Hydrogen in a hard sphere with an electric field

In atomic units and without spin, H = ½p² − 1/r + z in the continuum ball r < 3, with ψ = 0 at its wall. Enclose E, the lowest level with L_z = 1. Levels are counted within that sector.

Bounds are rounded outwards (lower ones and floors down, upper ones up). Gaps come from the printed numbers.

Split off U = z, which is at least −3 in the ball. The rest separates, and local energies bound its first levels:
level | orbital | at least | with U = −3
1 | 2p | 0.481 | −2.519
2 | 3d | 1.292 | −1.708
3 | 4f | 2.203 | −0.797
4 | 3p | 2.516 | −0.484
5 | 5g | 3.237 | 0.237
6 | 4d | 3.909 | 0.909
7 | 6h | 4.398 | 1.398

Try f = r(3 − r)Y(1, 1), where Y(ℓ, m) are normalized spherical harmonics with Condon–Shortley signs.
  zY(1, 1) = r[(√5/5)Y(2, 1)], and ⟨r⟩ = 15/8.
With ⟨½p²⟩ = 7/6 and ⟨1/r⟩ = 7/12, E ≤ 7/6 − 7/12 ≤ 0.584, and the variance is 1.231. Temple's bound E ≥ ⟨H⟩ − variance/(ρ − ⟨H⟩) needs a floor ρ under level 2 but above ⟨H⟩, and −1.708 is too low.

To raise it, replace U by sU − 3(1 − s), so that every level rises with s. A floor ρ for one level then stays valid at larger s. There, each negative root of (H − ρ)v = μ(H − ρ)²v in a basis gives a floor ρ + 1/μ for one of the levels below (Lehmann). With 105 polynomials, and each s chosen beforehand from their Ritz values:
s | floor used | new floors, from level 1 | seconds, given the matrices
0.15 | 1.398 for level 7 | −2.086, −1.265, −0.349, −0.039, 0.686, 1.356 | 0.005
0.35 | 1.356 for level 6 | −1.559, −0.697, 0.238, 0.540, 1.282 | 0.005
0.6 | 1.282 for level 5 | −0.972, −0.022, 0.947, 1.244 | 0.004
0.65 | 1.244 for level 4 | −0.863, 0.108, 1.084 | 0.004
1 | 1.084 for level 3 | −0.161, 0.975 | 0.004
With ρ = 0.975 as the floor for level 2, the single function f gives E ≥ 0.5833 − 1.231/0.3917 ≥ −2.6. Four orthogonal functions, each normalized, do better:
function | row of H | row of H² | coefficient
r(3 − r)Y(1, 1) | 0.583, 0.866, 0, 0 | 1.571, 2.021, 1.254, 0.886 | 10
r²(3 − r)Y(2, 1) | 0.866, 1.500, 0.844, 1.023 | 2.021, 5.964, 10.602, 4.534 | −7
r²(3 − r)(r − 21/10)Y(2, 1) | 0, 0.844, 4.743, 0.370 | 1.254, 10.602, 45.624, 4.907 | 1
r³(3 − r)Y(3, 1) | 0, 1.023, 0.370, 2.597 | 0.886, 4.534, 4.907, 13.991 | 1
That mixture has ⟨H⟩ ≈ −7.498/151 ≈ −0.0497, ⟨H²⟩ ≈ 66.721/151 ≈ 0.4419 and variance 0.4394, so −0.48 ≤ E ≤ −0.04.

Lehmann's lower bound is Temple's for the best mixture. Here it and Ritz's upper bound use polynomials in r, x, y and z that vanish at the wall, and Δ ≈ 1.14 is the distance to level 2.
degree | functions | Lehmann from 0.975 | Ritz | gap/Δ | seconds, given the matrices
2 | 1 | −2.6 | 0.6 | 2.8 | 0.003
3 | 3 | −0.37 | 0.05 | 0.37 | 0.003
4 | 6 | −0.177 | −0.113 | 0.056 | 0.003
5 | 10 | −0.1619 | −0.1535 | 0.0074 | 0.003
6 | 15 | −0.16080 | −0.15984 | 8.4e-4 | 0.003
8 | 28 | −0.160537 | −0.160521 | 1.4e-5 | 0.003
10 | 45 | −0.16052405 | −0.16052390 | 1.3e-7 | 0.004
The first floor, −1.708, is below E itself.

The best function has ⟨z⟩ ≈ −1.13 (f has 0), and its largest weights are 0.5466 on Y(1, 1), 0.3636 on Y(2, 1), 0.0805 on Y(3, 1), 0.0087 on Y(4, 1) and 5.3e-4 on Y(5, 1) (uncertified).

Scaling the applied field:
factor | steps in s | level 2's floor before | after | lower | upper
0.1 | 1 | 0.992 | 1.289 | 0.47377 | 0.47378
0.3 | 1 | 0.392 | 1.264 | 0.41504 | 0.41505
0.7 | 4 | −0.808 | 1.136 | 0.14458 | 0.14459
1 | 5 | −1.708 | 0.975 | −0.16053 | −0.16052
1.3 | 6 | −2.608 | 0.762 | −0.52740 | −0.52739